Li₃Be¹²⁺ as a rhombus, lowest π state: a lower bound from the local energy of a combination of Slater functions

An electron moves around these fixed nuclei, with positions (x, y, z) in bohr:
  1: charge 4 at (0.77, 0, 0)
  2: charge 3 at (−1.31, 0, 0)
  3: charge 3 at (−0.27, 0.6, 0)
  4: charge 3 at (−0.27, −0.6, 0)
E is the lowest level that is odd in z. In atomic units, without the constant repulsion between the nuclei, H = −∇²/2 + V, where V is the sum over the nuclei of −(charge)/(distance from the nucleus). The lowest such state is χ = z times a positive function, as it has no nodes beyond those that its symmetry forces. Since ∇²χ = 0, ∇²(χf) = χΔf, where Δf = ∇²f + 2∇χ·∇f/χ.
A variational calculation with many Gaussians gives E ≈ −8.75 (computed). The task is to prove a lower bound without a basis set.

Terms that are alike share a coefficient, and are written as sums:
  Σ is over all the nuclei
  Σ_A is over nucleus 1
  Σ_B is over nucleus 2
  Σ_C is over nuclei 3 and 4
  Σ_K is over the pairs (1, 3) and (1, 4), 1.2 apart
  Σ_L is over the pairs (2, 3) and (2, 4), 1.2 apart
  Σ_M is over the pair (3, 4), 1.2 apart
  Σ_T is over the triple (1, 3, 4)
  Σ_U is over the triple (2, 3, 4)
Inside a sum, a, b and d are the electron's distances from the first, second and third nucleus. So |∇a| = 1 and Δa = 4/a, and c = ∇a·∇b is the cosine of the angle between the directions to the two nuclei. Also r² = x² + y² + z².

For a positive function P, which may have cusps but no kink across a surface, the local energy of φ = χP is
  W = Hφ/φ = V − ΔP/(2P).
For any state ψ of this symmetry, integration by parts gives ⟨ψ|H − W|ψ⟩ = ∫|∇ψ − ψ∇φ/φ|²/2 ≥ 0, so E ≥ inf W (Barta's inequality). If P is a linear combination of fixed functions, W ≥ a given bound is one linear constraint on the coefficients for each point, so the best bound comes from linear programs, and needs no integrals. Only a few constraints are active. Adding a multiple of f to P changes W at the rate ((V − W)f − Δf/2)/P. The sum of these rates, weighted by the active constraints' Lagrange multipliers, is the rate at which the best bound starts to change, so it gives the coefficient's sign. The exception is an f that outgrows P far away, as a negative coefficient would then make P negative. Limits are for ε → 0⁺. Where W diverges, the constraint is that its leading coefficient is not negative, and the rates are those of that coefficient. The rates use the printed coefficients. Multipliers and optimized values are only computed. The multipliers add up to 1, apart from those where W diverges, and negligible ones are left out. “Proved” means that P > 0 and W ≥ the bound were verified for all configurations by interval arithmetic on boxes, with 1/r as a coordinate far away, and with each pole bounded through its coefficient. Proved bounds are rounded down, and the gaps and their percentages come from the bounds and E as printed.

Far away, W tends to −k²/2 if P falls off as exp(−kr), so the bound can only approach E if k ≤ √(−2E) ≈ 4.18. Start with equal orbitals on all the nuclei, P = Σ(exp(−3.6a)). At a nucleus, W has a pole with coefficient 7.2/P minus the charge. For one nucleus of each kind:
  nucleus 1: P ≈ 1.027, coefficient 3.011
  nucleus 2: P ≈ 1.027, coefficient 4.011
  nucleus 3: P ≈ 1.040, coefficient 3.923
No pole is negative, and E ≥ −12.9 is proved, which leaves a gap of 4.2 to the computed E. W is lowest at (0.1, 0, 0), 0.67 from nucleus 1, which is constraint (1).

Each new term comes from a scan of simple ones, with exponents and constants sized from the variational calculation. Every candidate in turn is added, with all the coefficients roughly optimized, and is set aside if that fails or makes them very large. One of the rest is picked by how close its bound comes to the computed E, with a penalty for a long formula. The other candidates shown are sampled afterwards, favouring those that gain, but leaving out any that beat it or nearly tie. Pairs of the candidates shown are tried too, though some may be skipped. A pair is kept only if it looks clearly better than those tried that include the term picked and have no tiny coefficient. The search also tries dropping a term that it added earlier. These tries are reported only when they are adopted.

Round 1. About 120 candidates are tried for a term βf, including these:
  f = Σ_M((a − b) exp(−3.6a) + (b − a) exp(−3.6b)), Δf = Σ_M((4/a − 14.4(a − b)/a − 4/b + 7.2(c − 1) + 12.96(a − b)) exp(−3.6a) + (−4/a + 4/b − 14.4(b − a)/b + 7.2(c − 1) + 12.96(b − a)) exp(−3.6b)).
  f = Σ_M(ab exp(−3a − 3b)), Δf = Σ_M((4a/b + 4b/a − 6a(3 + c) − 6b(3 + c) + 2c + 18ab(1 + c)) exp(−3a − 3b)).
  f = Σ_B(exp(−3.6a)), Δf = Σ_B((12.96 − 14.4/a) exp(−3.6a)).
  f = Σ_K((a − b) exp(−3.6a)), Δf = Σ_K((4/a − 14.4(a − b)/a − 4/b + 7.2(c − 1) + 12.96(a − b)) exp(−3.6a)).
With all the coefficients optimized again:
  f | rate at (1) | best β | bound
  Σ_M((a − b) exp(−3.6a) + (b − a) exp(−3.6b)) | 3.2 | 0.58 | −11.2
  Σ_M(ab exp(−3a − 3b)) | 0.17 | 47 | −10.9
  Σ_B(exp(−3.6a)) | −0.13 | −0.86 | −12.7
  Σ_K((a − b) exp(−3.6a)) | 3.8 | 0.26 | −12.2
Keep Σ_M(ab exp(−3a − 3b)), so that P = Σ(exp(−3.6a)) + β Σ_M(ab exp(−3a − 3b)).
With β = 50, E ≥ −11 is proved, which leaves a gap of 2.3.
At the optimum, the active constraint is:
  (1) (0.32, 0, 0), 0.45 from nucleus 1: multiplier 1

Round 2. About 120 candidates are tried for a term γf, including these:
  f = Σ_T(exp(−1.2a − 1.2b − 1.2d)).
  f = Σ_L(exp(−2.88a − 0.72b)), Δf = Σ_L((−11.52/a − 2.88/b + 0.5184(17 + 8c)) exp(−2.88a − 0.72b)).
  f = Σ_A(a exp(−3.6a)), Δf = Σ_A((4/a − 21.6 + 12.96a) exp(−3.6a)). It outgrows P far away, so γ ≥ 0.
  f = x² exp(−6√(0.5 + r²)), Δf = (2 + 36r²x²/(0.5 + r²) + 6r²x²/((0.5 + r²)√(0.5 + r²)) − 54x²/√(0.5 + r²)) exp(−6√(0.5 + r²)).
  f = Σ_B(a³ exp(−3.6a)), Δf = Σ_B((18a − 36a² + 12.96a³) exp(−3.6a)). It outgrows P far away, so γ ≥ 0.
With all the coefficients optimized again:
  f | rate at (1) | best γ | bound
  Σ_T(exp(−1.2a − 1.2b − 1.2d)) | 0.59 | 2.8 | −9.91
  Σ_L(exp(−2.88a − 0.72b)) | −0.14 | −0.41 | −10.89
  Σ_A(a exp(−3.6a)) | 0.13 | 1.5 | −10.79
  x² exp(−6√(0.5 + r²)) | 0.027 | 27 | −10.43
  Σ_B(a³ exp(−3.6a)) | −0.13 | no gain (meaning under about 1% of what is left to gain)
Keep Σ_T(exp(−1.2a − 1.2b − 1.2d)), so that P = Σ(exp(−3.6a)) + β Σ_M(ab exp(−3a − 3b)) + γ Σ_T(exp(−1.2a − 1.2b − 1.2d)).
With γ = 3 and β = 40, E ≥ −9.92 is proved, which leaves a gap of 1.2.
At the optimum, the active constraints are:
  (1) (−0.8, 0, 1.3), 1.4 from nucleus 2: multiplier 0.68
  (2) (−0.82, 0.2, 0), 0.53 from nucleus 2: multiplier 0.32

Round 3. About 120 candidates are tried for a term δf, including these:
  f = Σ_U(exp(−1.2a − 1.2b − 1.2d)).
  f = Σ_L(ab exp(−1.8a − 1.8b)), Δf = Σ_L((4a/b + 4b/a − 3.6a(3 + c) − 3.6b(3 + c) + 2c + 6.48ab(1 + c)) exp(−1.8a − 1.8b)). It outgrows P far away, so δ ≥ 0.
  f = Σ_L(a² exp(−3.6b)), Δf = Σ_L((10 − 14.4a²/b + 12.96a² − 14.4ac) exp(−3.6b)). It outgrows P far away, so δ ≥ 0.
  f = Σ_M(exp(−1.8a − 1.8b)), Δf = Σ_M((−7.2/a − 7.2/b + 6.48(1 + c)) exp(−1.8a − 1.8b)).
  f = Σ_C(exp(−6a)), Δf = Σ_C((36 − 24/a) exp(−6a)).
With all the coefficients optimized again:
  f | rates at (1), (2) | weighted sum | best δ | bound
  Σ_U(exp(−1.2a − 1.2b − 1.2d)) | 0.25, 0.62 | 0.37 | 9.2 | −9.14
  Σ_L(ab exp(−1.8a − 1.8b)) | 2.3, −0.35 | 1.5 | 0.054 | −9.85
  Σ_L(a² exp(−3.6b)) | 0.49, −2.0 | −0.31 | no gain
  Σ_M(exp(−1.8a − 1.8b)) | 0.14, 0.0083 | 0.098 | 0.51 | −9.87
  Σ_C(exp(−6a)) | −0.055, −0.27 | −0.12 | −0.20 | −9.88
Keep Σ_U(exp(−1.2a − 1.2b − 1.2d)), so that P = Σ(exp(−3.6a)) + β Σ_M(ab exp(−3a − 3b)) + γ Σ_T(exp(−1.2a − 1.2b − 1.2d)) + δ Σ_U(exp(−1.2a − 1.2b − 1.2d)).
With δ = 9, γ = 17 and β = −15, E ≥ −9.15 is proved, which leaves a gap of 0.40.
At the optimum, the active constraints are:
  (1) (0.7, 0.6, 0), 0.60 from nucleus 1: multiplier 0.57
  (2) (−0.5, 0.4, 0.7), 0.76 from nucleus 3: multiplier 0.43

Round 4. So far k = 3.6. Try other values in P = Σ(exp(−ka)) + β Σ_M(ab exp(−3a − 3b)) + γ Σ_T(exp(−ka/3 − kb/3 − kd/3)) + δ Σ_U(exp(−ka/3 − kb/3 − kd/3)), with k/3 rounded up to two digits, optimizing the coefficients for each:
  k = 3: −10.26
  k = 3.3: −9.41
  k = 3.6: −9.14
  k = 3.9: −9.46
  k = 4.1: −10.00
So k stays at 3.6.

Round 5. About 110 candidates are tried for a term ηf, including these:
  f = Σ_L(exp(−3.6a − 1.8b)), Δf = Σ_L((−14.4/a − 7.2/b + 3.24(5 + 4c)) exp(−3.6a − 1.8b)).
  f = exp(−6√(0.5 + r²)), Δf = (36r²/(0.5 + r²) + 6r²/((0.5 + r²)√(0.5 + r²)) − 30/√(0.5 + r²)) exp(−6√(0.5 + r²)).
  f = Σ_A(a² exp(−3.6a)), Δf = Σ_A((10 − 28.8a + 12.96a²) exp(−3.6a)). It outgrows P far away, so η ≥ 0.
  f = Σ_B(exp(−3.6a)/(2 + a)), Δf = Σ_B((−14.4/(a(2 + a)) + 12.96/(2 + a) − 4/(a(2 + a)²) + 7.2/(2 + a)² + 2/(2 + a)³) exp(−3.6a)).
With all the coefficients optimized again:
  f | rates at (1), (2) | weighted sum | best η | bound
  Σ_L(exp(−3.6a − 1.8b)) | −0.0024, −0.025 | −0.012 | −1.4 | −9.13
  exp(−6√(0.5 + r²)) | −0.0065, −0.0048 | −0.0058 | −14 | −9.07
  Σ_A(a² exp(−3.6a)) | −0.021, −0.031 | −0.025 | no gain
  Σ_B(exp(−3.6a)/(2 + a)) | −0.0017, −0.034 | −0.016 | −1.4 | −9.12
Keep exp(−6√(0.5 + r²)), so that P = Σ(exp(−3.6a)) + β Σ_M(ab exp(−3a − 3b)) + γ Σ_T(exp(−1.2a − 1.2b − 1.2d)) + δ Σ_U(exp(−1.2a − 1.2b − 1.2d)) + η exp(−6√(0.5 + r²)).
With η = −14, δ = 9, γ = 19 and β = −10, E ≥ −9.08 is proved, which leaves a gap of 0.33.

Round 6. About 110 candidates are tried for a term ζf, including these:
  f = Σ_B(a³ exp(−3.6a)). It outgrows P far away, so ζ ≥ 0.
  f = Σ_K(exp(−1.8a − 1.8b)), Δf = Σ_K((−7.2/a − 7.2/b + 6.48(1 + c)) exp(−1.8a − 1.8b)).
  f = Σ_L((b − a) exp(−3.6b)), Δf = Σ_L((−4/a + 4/b − 14.4(b − a)/b + 7.2(c − 1) + 12.96(b − a)) exp(−3.6b)).
  f = Σ_L(exp(−3.6a)/(2 + b)), Δf = Σ_L((−14.4/(a(2 + b)) + 12.96/(2 + b) − 4/(b(2 + b)²) + 7.2c/(2 + b)² + 2/(2 + b)³) exp(−3.6a)).
  f = y² exp(−6√(0.5 + r²)), Δf = (2 + 36r²y²/(0.5 + r²) + 6r²y²/((0.5 + r²)√(0.5 + r²)) − 54y²/√(0.5 + r²)) exp(−6√(0.5 + r²)).
With all the coefficients optimized again:
  f | best ζ | bound
  Σ_B(a³ exp(−3.6a)) | no gain
  Σ_K(exp(−1.8a − 1.8b)) | 1.2 | −9.02
  Σ_L((b − a) exp(−3.6b)) | 0.22 | −9.03
  Σ_L(exp(−3.6a)/(2 + b)) | −1.2 | −9.04
  y² exp(−6√(0.5 + r²)) | 14 | −9.06
Keep Σ_K(exp(−1.8a − 1.8b)), so that P = Σ(exp(−3.6a)) + β Σ_M(ab exp(−3a − 3b)) + γ Σ_T(exp(−1.2a − 1.2b − 1.2d)) + δ Σ_U(exp(−1.2a − 1.2b − 1.2d)) + η exp(−6√(0.5 + r²)) + ζ Σ_K(exp(−1.8a − 1.8b)).
With ζ = 1, η = −12, δ = 10, γ = 15.3 and β = 5, E ≥ −9.03 is proved, which leaves a gap of 0.28.
At the optimum, the active constraints are:
  (1) (−0.4, 0.6, 0.8), 0.81 from nucleus 3: multiplier 0.73
  (2) (0.7, 0, 0.6), 0.60 from nucleus 1: multiplier 0.22
  (3) (0.1, 0, 0), 0.67 from nucleus 1: multiplier 0.05

Round 7. The term Σ_M(ab exp(−3a − 3b)) now adds little, as the others alone can reach −9.021.
Drop it, so that P = Σ(exp(−3.6a)) + γ Σ_T(exp(−1.2a − 1.2b − 1.2d)) + δ Σ_U(exp(−1.2a − 1.2b − 1.2d)) + η exp(−6√(0.5 + r²)) + ζ Σ_K(exp(−1.8a − 1.8b)).
With ζ = 0.9, η = −12, δ = 10.7 and γ = 16, E ≥ −9.03 is proved, which leaves a gap of 0.28.
At the optimum, the active constraints are:
  (1) (−0.4, 0.6, 0.8), 0.81 from nucleus 3: multiplier 0.72
  (2) (0.66, 0, 0.55), 0.56 from nucleus 1: multiplier 0.23
  (3) (0.1, 0, 0), 0.67 from nucleus 1: multiplier 0.05

Round 8. About 110 candidates are tried for a term βf, including these:
  f = Σ_L(exp(−3.6a)/(2 + b)).
  f = Σ_K(exp(−1.8a − 3.6b)), Δf = Σ_K((−7.2/a − 14.4/b + 3.24(5 + 4c)) exp(−1.8a − 3.6b)).
  f = Σ_A(a exp(−3.6a)). It outgrows P far away, so β ≥ 0.
  f = y² exp(−6√(0.5 + r²)).
With all the coefficients optimized again:
  f | rates at (1), (2), (3) | weighted sum | best β | bound
  Σ_L(exp(−3.6a)/(2 + b)) | −0.036, −0.0046, −0.021 | −0.028 | −1.2 | −8.985
  Σ_K(exp(−1.8a − 3.6b)) | −0.028, −0.027, 0.081 | −0.022 | −2.6 | −8.974
  Σ_A(a exp(−3.6a)) | −0.029, 0.22, −0.076 | 0.026 | no gain
  y² exp(−6√(0.5 + r²)) | 0.000970, −0.00185, −0.00717 | −0.000086 | no gain
Keep Σ_K(exp(−1.8a − 3.6b)), so that P = Σ(exp(−3.6a)) + γ Σ_T(exp(−1.2a − 1.2b − 1.2d)) + δ Σ_U(exp(−1.2a − 1.2b − 1.2d)) + η exp(−6√(0.5 + r²)) + ζ Σ_K(exp(−1.8a − 1.8b)) + β Σ_K(exp(−1.8a − 3.6b)).
With β = −3, ζ = 2.2, η = −12, δ = 13 and γ = 18, E ≥ −8.98 is proved, which leaves a gap of 0.23.

In all, P = Σ(exp(−3.6a)) + 18 Σ_T(exp(−1.2a − 1.2b − 1.2d)) + 13 Σ_U(exp(−1.2a − 1.2b − 1.2d)) − 12 exp(−6√(0.5 + r²)) + 2.2 Σ_K(exp(−1.8a − 1.8b)) − 3 Σ_K(exp(−1.8a − 3.6b))
gives E ≥ −8.98. The gap is 2.6% of the binding energy, −E.